Two bosons and an impurity in a one-dimensional trap

Two identical bosons A of mass 6 and an atom B of mass 1 move on a continuous line, each in a harmonic trap with ħ = ω = 1. Pairs repel by gδ(x − x′), with g(AA) = 0 and g(AB) = 10. E is the second level of even parity of the internal motion, without the centre of mass's ½.

Bounds are rounded outwards (lower ones down, upper ones up). Gaps come from the printed numbers.

In mass-scaled coordinates this is a plane oscillator, where a pair of reduced mass μ makes a δ line of strength γ = g√μ: 10√(6/7) = 9.2582 for AB. Each ordering fills a wedge of angle φ, with cos²φ = 3 × (6/7)/6² = 1/14 (74.50°) for AAB and cos²φ = (6/7) × (6/7)/1² = 36/49 (31.00°) for ABA. Free levels are 1, 3, 3, 5, 5, 5, 7, 7, …, and hard cores on all three pairs give 3 + 180°/74.50° in AAB, so 3 ≤ E ≤ 5.417.

In the free states with (2, 0) and (0, 2) quanta along and across AA, √π V = 2 × 9.2582 × [[171/392, 39/392], [39/392, 339/392]] ≈ [[8.077, 1.842], [1.842, 16.013]], with eigenvalues 7.670 and 16.420, so first order estimates 3 + 7.670/√π = 7.327, beyond even the hard-core value.

Weinstein weakens each line by letting it act on only n Hermite modes. With G their free resolvent, each negative eigenvalue of 1/γ + G(ε) is a level lifted above ε. One mode for each line lifts this level by less than 0.01.

Rayleigh–Ritz with polynomials in each wedge's polar coordinates gives upper bounds. Gaps are relative to the shift from 3, about 1.11.
n | trial functions | lower | upper | gap | time
1 | hard cores | 3.00 | 5.42 | 218% | 20 ms
2 | 15 | 4.08 | 4.37 | 26% | 30 ms
4 | 45 | 4.1079 | 4.1117 | 0.34% | 40 ms
8 | 91 | 4.1103 | 4.1115 | 0.11% | 60 ms
16 | 191 | 4.11104 | 4.11143 | 0.035% | 0.18 s
32 | 305 | 4.11128 | 4.11143 | 0.014% | 0.58 s
So 4.11128 ≤ E ≤ 4.11143.

The same methods enclose the other low levels of this symmetry.
level | free | bounds (lower at n = 8) | all cores hard
lowest | 1 | [2.13687, 2.13731] | 1 + 180°/74.50° ≈ 3.416 in AAB
third | 3 | [4.521393, 4.521406] | 1 + 360°/74.50° ≈ 5.832 in AAB
fourth | 5 | [6.0884, 6.0904] | 1 + 180°/31.00° ≈ 6.806 in ABA
fifth | 5 | [6.256890, 6.256893] | 5 + 180°/74.50° ≈ 7.416 in AAB
sixth | 5 | [6.513105, 6.513170] | 3 + 360°/74.50° ≈ 7.832 in AAB

Scaling all couplings:
g(AB) | lower at n = 16 | upper
1 | 3.439896 | 3.439924
5 | 4.01185 | 4.01214
20 | 4.15984 | 4.16029
100 | 4.19809 | 4.19863